Effective mass along ∇y from the ground state's density, in a base-centred orthorhombic lattice with space group Cmmm

In the infinite continuum, H = −∇² + (∇²√ρ)/√ρ has ground state √ρ, where

ρ = 1 − 0.15 C₁ + 0.5 C₂
C₁ = cos z
C₂ = cos x cos y cos z

The coordinates are the phases of the reciprocal basis vectors, in which ∇² = ∂x² + 1.5∂y² + 2∂z². For small k along ∇y the lowest band is φ|k|². Bound φ = m/m*, which is also a mean-field condensate's superfluid fraction at this density.

Bounds are rounded outwards (lower ones down, upper ones up). Percentages come from the printed numbers.

For periodic u, the state √ρ exp(iκ(y + u)) has energy κ²J, where J = ⟨ρ|∇(y + u)|²⟩ is a mean over the cell. The best u is exact to order κ², so φ = min J/1.5. Term by term, 0.35 ≤ ρ ≤ 1.65, so φ ≥ 0.35. By Cauchy–Schwarz, any conserved current also gives a lower bound. A uniform one gives φ ≥ 1/⟨1/ρ⟩ ≥ 0.95, and straight streamlines (Leggett) the mean of each line's harmonic mean, φ ≥ 0.96. At fixed y, ρ averages to 1, so no u(y) improves on φ ≤ 1.

Any u has a residual r = ∇·ρ∇(y + u), and correcting it would lower J by exactly ⟨r (−∇·ρ∇)⁻¹ r⟩. Replacing ρ there by its extremes puts the minimum between J − R/0.35 and J − R/1.65, where R = ⟨r (−∇²)⁻¹ r⟩. These seven waves are needed, with −∇²f = tf:

wave | t | mean square
f₁ = cos x sin y cos z | 4.5 | 1/8
f₂ = cos x sin y | 2.5 | 1/4
f₃ = sin 2y | 6 | 1/2
f₄ = cos 2x sin 2y | 10 | 1/4
f₅ = cos x sin y cos 2z | 10.5 | 1/8
f₆ = sin 2y cos 2z | 14 | 1/4
f₇ = cos 2x sin 2y cos 2z | 18 | 1/8

∇y·∇C₁ = 0 and ∇y·∇C₂ = −1.5 f₁. So u = 0 has r = −0.75 f₁ and R = 0.75²×(1/8)/4.5 ≈ 0.01563, giving 0.970 ≤ φ ≤ 0.994. Next vary u in f₁.

−∇·(C₁∇f₁) = (5/4) f₂ + (13/4) f₅
−∇·(C₂∇f₁) = (3/8) f₃ + (5/8) f₄ + (7/8) f₆ + (9/8) f₇

With coefficient c₁, J = 1.5 + 0.1875 c₁ + 0.5625 c₁². Near its minimum, u = −0.17 f₁ has J ≈ 1.484381 and
r = 0.015 f₁ − 0.031875 f₂ + 0.031875 f₃ + 0.053125 f₄ − 0.082875 f₅ + 0.074375 f₆ + 0.095625 f₇.
Then R ≈ 0.000507 (its largest parts being 20% from f₂, 19% from f₆ and 17% from f₃), so 0.98862 ≤ φ ≤ 0.98939. The best u has the symmetry of ∇y·∇ρ, and all such waves up to a cutoff give:

symmetrized waves in u | J/1.5 ≤ | φ ≥ | φ ≤ | width/(1 − φ) | time
2 with t ≤ 4.5 | 0.98952 | 0.98877 | 0.98937 | 5.6% | 1 ms
5 with t ≤ 10 | 0.98942 | 0.98893 | 0.98932 | 3.6% | 0.9 ms
11 with t ≤ 14.5 | 0.98929 | 0.98913 | 0.98926 | 1.2% | 9 ms
26 with t ≤ 28 | 0.9892259 | 0.9892187 | 0.9892244 | 0.053% | 1 ms
58 with t ≤ 48.5 | 0.98922280 | 0.98922251 | 0.98922274 | 0.0021% | 2 ms

So 1.01089467 ≤ m*/m ≤ 1.01089491. Second order in ρ − 1 gives 1 − 0.01563/1.5, which is provably too high, by about 3.3% of 1 − φ. Along ∇x, φ lies in [0.9928, 0.9929], so that direction is lighter. Along ∇z, φ lies in [0.9738, 0.9739], so that direction is heavier.

Changing the modulation gives:

ρ | second order | certified φ
1 − 0.075 C₁ + 0.25 C₂ | 0.9974 | [0.9973, 0.9974]
1 + 0.5 C₂ | 0.9896 | [0.9893, 0.9894]
1 − 0.15 C₁ | 1 | 1